A Landau-level droplet of seven spin-polarized fermions at L = 38 with dipolar repulsion: bounds from smaller clusters

Seven spin-polarized fermions in the plane are restricted to one Landau level, with orbitals of angular momentum 0, 1, 2, … and total angular momentum L = 38, which leaves 201 states. A pair of relative angular momentum m (odd) has the energy V_m = 2(2m − 3)!!/(2m)!!, which is 1/r³ in the lowest level, scaled. Bound the least interaction energy E.

Bounds are rounded outwards (lower ones down, upper ones up), the certificate's constant down, and the first term of each S(x) up. Gaps come from the printed numbers.

The energy is Σ V_m n_m, where n_m ≥ 0 is the mean number of pairs with that m, so conditions on the n_m bound it from below. The m of the 21 pairs sum to 7/2 times the part of L that isn't in the centre of mass, so Σ m n_m ≤ 7·38/2 = 133, a mean m ≤ 19/3. The optimum, on the convex hull of V_m, is n₅ = 7 and n₇ = 14, with V₅ = 7/128 and V₇ = 33/1024, so E ≥ 7·(7/128) + 14·(33/1024) → 0.83.

The guiding-centre structure factor at wave number √x is a mean square. Averaged over directions, that says S(x) = 3.5 exp(x/2) + Σ n_m L_m(x) ≥ 0, with Laguerre's L_m. With the first term rounded up, that optimum has S(0.5) ≈ 4.5 + 7·(−0.446) + 14·(−0.518) ≈ −5.9. Imposing it at 19 points up to x = 5 gives 1.67, at n₃ ≈ 11.76, n₅ ≈ 1.68, n₁₁ ≈ 4.47 and n₁₃ ≈ 3.09 (rounded afterwards). The rounded certificate is V_m ≥ 0.2281 − 0.0175 m + 0.162 L_m(0.6) + 0.00393 L_m(1.5) for m = 1, 3, …, 37, so E ≥ 21·0.2281 − 0.0175·133 − 0.162·4.73 − 0.00393·7.41 ≥ 1.66. The unrounded certificate, which isn't printed, proves the stronger 1.67.

Clusters give another bound. Let e_k(M) be the least energy of k particles with angular momentum M. Any k of the seven have the same energy per pair as the whole, and a mean internal M ≤ 38(k − 1)/6, so the lower convex hull of e_k over all M ≤ 38 bounds that energy. Only M near the mean are listed, but the hull also takes in the others, bounded by diagonalization or by the hull for k − 1.
k = 3, mean M ≤ 38/3: for M = 8 to 17, e₃ ≥ 0.8276, 0.252, 0.252, 0.2473, 0.1508, 0.1508, 0.1508, 0.1009, 0.1009, 0.1009. The hull rests on M = 12 and 15, so E ≥ (21/3)·[(7/9)·0.1508 + (2/9)·0.1009] ≥ 0.97.
k = 4, mean M ≤ 19: for M = 14 to 24, e₄ ≥ 0.914, 0.914, 0.914, 0.914, 0.4062, 0.4062, 0.3938, 0.3708, 0.2854, 0.2854, 0.2782. The hull rests on M = 18 and 22, so E ≥ (21/6)·[(3/4)·0.4062 + (1/4)·0.2854] ≥ 1.31.
k = 5, mean M ≤ 76/3: for M = 21 to 30, e₅ ≥ 1.9835, 1.6426, 1.6426, 1.641, 1.074, 1.074, 1.0551, 1.0537, 1.0416, 0.5777. The hull rests on M = 25 and 30, so E ≥ (21/10)·[(14/15)·1.074 + (1/15)·0.5777] ≥ 2.18.
k = 6, mean M ≤ 95/3: for M = 27 to 36, e₆ ≥ 3.3305, 3.3305, 3.0272, 2.4471, 2.4471, 2.4471, 2.1144, 2.1144, 1.7007, 1.7007. The hull rests on M = 30 and 35, so E ≥ (21/15)·[(2/3)·2.4471 + (1/3)·1.7007] ≥ 3.07.

From above, the best single configuration, in the orbitals 0, 3, 5, 6, 7, 8, 9, has n₁, n₃, …, n₁₅ ≈ 4.19, 4.72, 3.26, 2.03, 1.95, 1.95, 1.57, 0.96 and, from all its unrounded n_m, E ≤ 5.13. Diagonalization gives 3.05, 5.55, 3.44, 2.38, 1.89, 1.67, 1.44, 0.97 and E ≤ 4.11.
bound | largest matrix | E ≥ | gap/4.11 | time
pairs | 1 | 0.83 | 80% | –
pairs and S(x) | 1 | 1.67 | 59% | 10 ms
k = 3 | 24 | 0.97 | 76% | 10 ms
k = 4 | 120 | 1.31 | 68% | 20 ms
k = 5 | 540 | 2.18 | 47% | 0.2 s
k = 6 | 454 | 3.07 | 25% | 0.1 s

For L = 35 to 40, the best of these methods, rerun at each L, put E in [3.69, 4.81], [3.42, 4.38], [3.25, 4.38], [3.07, 4.11], [2.90, 3.55], [2.72, 3.55].